Casimir bounds for Fe₈ as a sulfide-bridged doubly bridged double cubane

Sites 1, 2, 3, 5, 7, 8 are Fe³⁺ (s = 5/2); sites 4, 6 are Fe²⁺ (s = 2). H = Σ J Sᵢ·Sⱼ over 14 bonds (model values, cm⁻¹):
J = 250 on 1–2, 1–3, 2–3, 5–7, 5–8, 7–8
J = 150 on 1–4, 2–4, 3–4, 5–6, 6–7, 6–8
J = 100 on 3–6, 4–5
Bound E₀, the lowest of its 1,166,400 energies, by splitting H into solvable pieces.

Bounds, including those in the coupled state's steps, are rounded outwards (lower ones down, upper ones up). Gaps, the slack and its shares come from the printed numbers.

If H is a sum of pieces, E₀ is at least the sum of their lowest eigenvalues. S(A) sums the spins on the sites A, so S(A)² = Σ s(s+1) + 2Σ Sᵢ·Sⱼ. Two such spins of sizes a and b, coupled to c (written a ⊗ b → c), have S(A)·S(B) = [c(c+1) − a(a+1) − b(b+1)]/2. Images are under the 8 symmetries generated by (7 8), (1 2) and (1 7)(2 8)(3 5)(4 6).

Minimizing each bond, E₀ ≥ −6×250×(5/2)×(5/2 + 1) − 6×150×2×(5/2 + 1) − 2×100×2×(5/2 + 1) = −20825. That would need S₃·S(1,2,4,6) = −2×8.75 − 2×7 = −31.5, below its minimum −25.

A star is a site with some of its neighbours. A linear program shares the couplings among stars:
  75 S₃·S(1,2,4,6) ≥ −75×(5/2)×(9 + 1) = −1875; likewise S₅·S(4,6,7,8)
  25 S₄·S(1,2,3,5) ≥ −25×2×(10 + 1) = −550; likewise S₆·S(3,5,7,8)
  125 S₁·S(2,3,4) ≥ −125×(5/2)×(7 + 1) = −2500; likewise S₂·S(1,3,4), S₇·S(5,6,8) and S₈·S(5,6,7)
  50 S₃·S(1,2,4) ≥ −50×(5/2)×(7 + 1) = −1000; likewise S₅·S(6,7,8)
Pairs in several pieces get their full J: 2×125 = 250 on 1–2; 125 + 75 + 50 = 250 on 1–3; 125 + 25 = 150 on 1–4; 75 + 50 + 25 = 150 on 3–4; 75 + 25 = 100 on 3–6 (and pairs equivalent by symmetry). So E₀ ≥ −2×1875 − 2×550 − 4×2500 − 2×1000 = −16850. No weights do better: ⟨Sᵢ·Sⱼ⟩ = −8.5 on 1–2, 7–8; −6.5 on 1–3, 2–3, 5–7, 5–8; −5 on 1–4, 2–4, 3–6, 4–5, 6–7, 6–8; −7 on 3–4, 5–6 obeys all such inequalities at this energy. But it makes S(1,2,3,4)² = 32.25 + 2×(−8.5 − 2×6.5 − 2×5 − 7) = −44.75, below its minimum 0.75.

Adding triangles and tetrahedra:
  75 S(1,2,3,4)² ≥ 75×(1/2)×(3/2) = 56.25; likewise S(5,6,7,8)²
  50 S(1,2,3)² ≥ 50×(1/2)×(3/2) = 37.5; likewise S(5,7,8)²
  100 S₃·S₆ ≥ −100×2×(5/2 + 1) = −700; likewise S₄·S₅
Pairs in several pieces get their full J: 150 + 100 = 250 on 1–2, 1–3 (and pairs equivalent by symmetry). Subtract the squares' s(s+1) terms, 750×8.75 + 150×6 = 7462.5. So E₀ ≥ 2×56.25 + 2×37.5 − 2×700 − 7462.5 = −8675. Bicliques such as S(1,2)·S(3,4) gain nothing.

S(A)², S(B)² and S(A)·S(B) commute, so mixed pieces are solvable too, bonded or not:
  74 S(3,5)·S(1,2,4,6,7,8) + 52 S(3,5)² + 25 S(1,2,4,6,7,8)² is least at 5 ⊗ 7 → 2: 74×(−40) + 52×30 + 25×56 = 0
  −25 S(1,2)·S(5,6,7,8) + 3 S(1,2)² + 30 S(5,6,7,8)² is least at 5 ⊗ 3/2 → 13/2: −25×7.5 + 3×30 + 30×3.75 = 15 [2 images]
  22 S₄·S(1,2,3,5) + 5.5 S(1,2,3,5)² is least at 2 ⊗ 4 → 2: 22×(−10) + 5.5×20 = −110 [2 images]
  −6 S₄·S(3,6,7,8) + 1.5 S(3,6,7,8)² is least at 2 ⊗ 7/2 → 11/2: −6×7 + 1.5×15.75 = −18.375 [2 images]
  −63 S₃·S(5,7,8) + 52.5 S(5,7,8)² is least at 5/2 ⊗ 3/2 → 4: −63×3.75 + 52.5×3.75 = −39.375 [2 images]
  −19 S₄·S(6,7,8) + 7.5 S(6,7,8)² is least at 2 ⊗ 2 → 4: −19×4 + 7.5×6 = −31 [2 images]
  S₃·S₆ ≥ −2×(5/2 + 1) = −7; likewise S₄·S₅
Pairs in several pieces get their full J: 105 + 60 + 50 + 15 + 11 + 6 + 3 = 250 on 1–2; 105 + 74 + 60 + 11 = 250 on 1–3; 60 + 50 + 22 + 15 + 3 = 150 on 1–4; 74 + 11 + 3 − 25 − 63 = 0 on 1–5; 50 − 6 − 19 − 25 = 0 on 1–6; 50 − 2×25 = 0 on 1–7; 74 + 60 + 22 − 6 = 150 on 3–4; 104 + 2×11 − 2×63 = 0 on 3–5; 74 + 22 + 3 + 1 = 100 on 3–6; 50 − 2×6 − 2×19 = 0 on 4–6 (and pairs equivalent by symmetry). Subtract the squares' s(s+1) terms, 794×8.75 + 128×6 = 7715.5. So E₀ ≥ 2×15 − 2×110 − 2×18.375 − 2×39.375 − 2×31 − 2×7 − 7715.5 = −8097.

Any state's mean energy bounds E₀ from above. A collinear state with 2, 3, 5, 7 down frustrates 1–4, 2–3, 5–7, 6–8 and gives −4×1562.5 − 4×750 − 2×500 + 2×750 + 2×1562.5 = −5625. In a coupled state Sᵢ acts as gᵢS(A) (projection theorem), with g = 1 at first. Joining A to B adds the energy K times the product S(A)·S(B), where K = Σ J gᵢgⱼ over the bonds between them:
  Align S(4,6) to 4: g = 1/2.
  S₁ with S₂, 5/2 ⊗ 5/2 → 1: product (2 − 8.75 − 8.75)/2 = −7.75, K = 250, energy −1937.5; g scales by 1/2 and 1/2.
  S(1,2) with S₃, 1 ⊗ 5/2 → 3/2: product (3.75 − 2 − 8.75)/2 = −3.5, K = 2×250×(1/2) = 250, energy −875; g scales by (2 − 3.5)/3.75 = −2/5 and 7/5.
  S₇ with S₈, 5/2 ⊗ 5/2 → 1: product (2 − 8.75 − 8.75)/2 = −7.75, K = 250, energy −1937.5; g scales by 1/2 and 1/2.
  S(1,2,3) with S(4,6), 3/2 ⊗ 4 → 5/2: product (8.75 − 3.75 − 20)/2 = −7.5, K = 2×150×(−1/5)×(1/2) + 150×(1/2)×(7/5) + 100×(1/2)×(7/5) = 145, energy −1087.5; g scales by (3.75 − 7.5)/8.75 = −3/7 and 10/7.
  S(1,2,3,4,6) with S(7,8), 5/2 ⊗ 1 → 7/2: product (15.75 − 8.75 − 2)/2 = 2.5, K = 2×150×(1/2)×(5/7) = 750/7, energy 1875/7; g scales by (8.75 + 2.5)/15.75 = 5/7 and 2/7.
  S(1,2,3,4,6,7,8) with S₅, 7/2 ⊗ 5/2 → 1: product (2 − 15.75 − 8.75)/2 = −11.25, K = 100×(25/49) + 150×(25/49) + 2×250×(1/7) = 9750/49, energy < −2238.5.
So E₀ ≤ −2×1937.5 − 875 − 1087.5 + 1875/7 − 2238.5 < −7808.1, with S = 1.

method | certified E₀ | relative gap to −7838.4
14 bonds | ≥ −20825.0 | 166%
+ 60 stars | ≥ −16850.0 | 115%
+ 10 triangles and tetrahedra | ≥ −8675.0 | 11%
+ 7 bicliques | ≥ −8675.0 | 11%
13 pieces as above | ≥ −8097.0 | 3.3%
best mixed pieces found (0.3 s) | ≥ −8083.3 | 3.1%
SDP, ⟨O†O⟩ ≥ 0 for O linear in the spins (10 moments, <0.1 s) | ≥ −8551.7 | 9.1%
SDP, O quadratic (109 moments, 0.1 s) | ≥ −7888.1 | 0.63%
collinear | ≤ −5625.0 | 28%
coupled | ≤ −7808.1 | 0.39%
matrix-product state (14 multiplets kept, S = 1, 2 s) | ≤ −7838.4 | 0

Uncertified ⟨Sᵢ·Sⱼ⟩, averaged over images, in the matrix-product state (coupled state in brackets): −7.75 (−7.75) on 1–2, −1.71 (−1.68) on 1–3, 0.91 (0.82) on 1–4, −5.68 (−5.49) on 3–4, −5.48 (−5.49) on 3–6. The last split's slack, −7838.4 + 8097 = 258.6, divides among its pieces by how far their means in that state (from unrounded correlations) exceed their minima:
piece | mean | minimum | share with images
−25 S(1,2)·S(5,6,7,8) + 3 S(1,2)² + 30 S(5,6,7,8)² | 57 | 15 | 32%
−63 S₃·S(5,7,8) + 52.5 S(5,7,8)² | −10.6 | −39.375 | 22%
−6 S₄·S(3,6,7,8) + 1.5 S(3,6,7,8)² | 8 | −18.375 | 20%
22 S₄·S(1,2,3,5) + 5.5 S(1,2,3,5)² | −98 | −110 | 9%
74 S(3,5)·S(1,2,4,6,7,8) + 52 S(3,5)² + 25 S(1,2,4,6,7,8)² | 20 | 0 | 8%
−19 S₄·S(6,7,8) + 7.5 S(6,7,8)² | −22.2 | −31 | 7%
S₃·S₆ | −5.5 | −7 | 1%
Rounding makes the shares total 99%.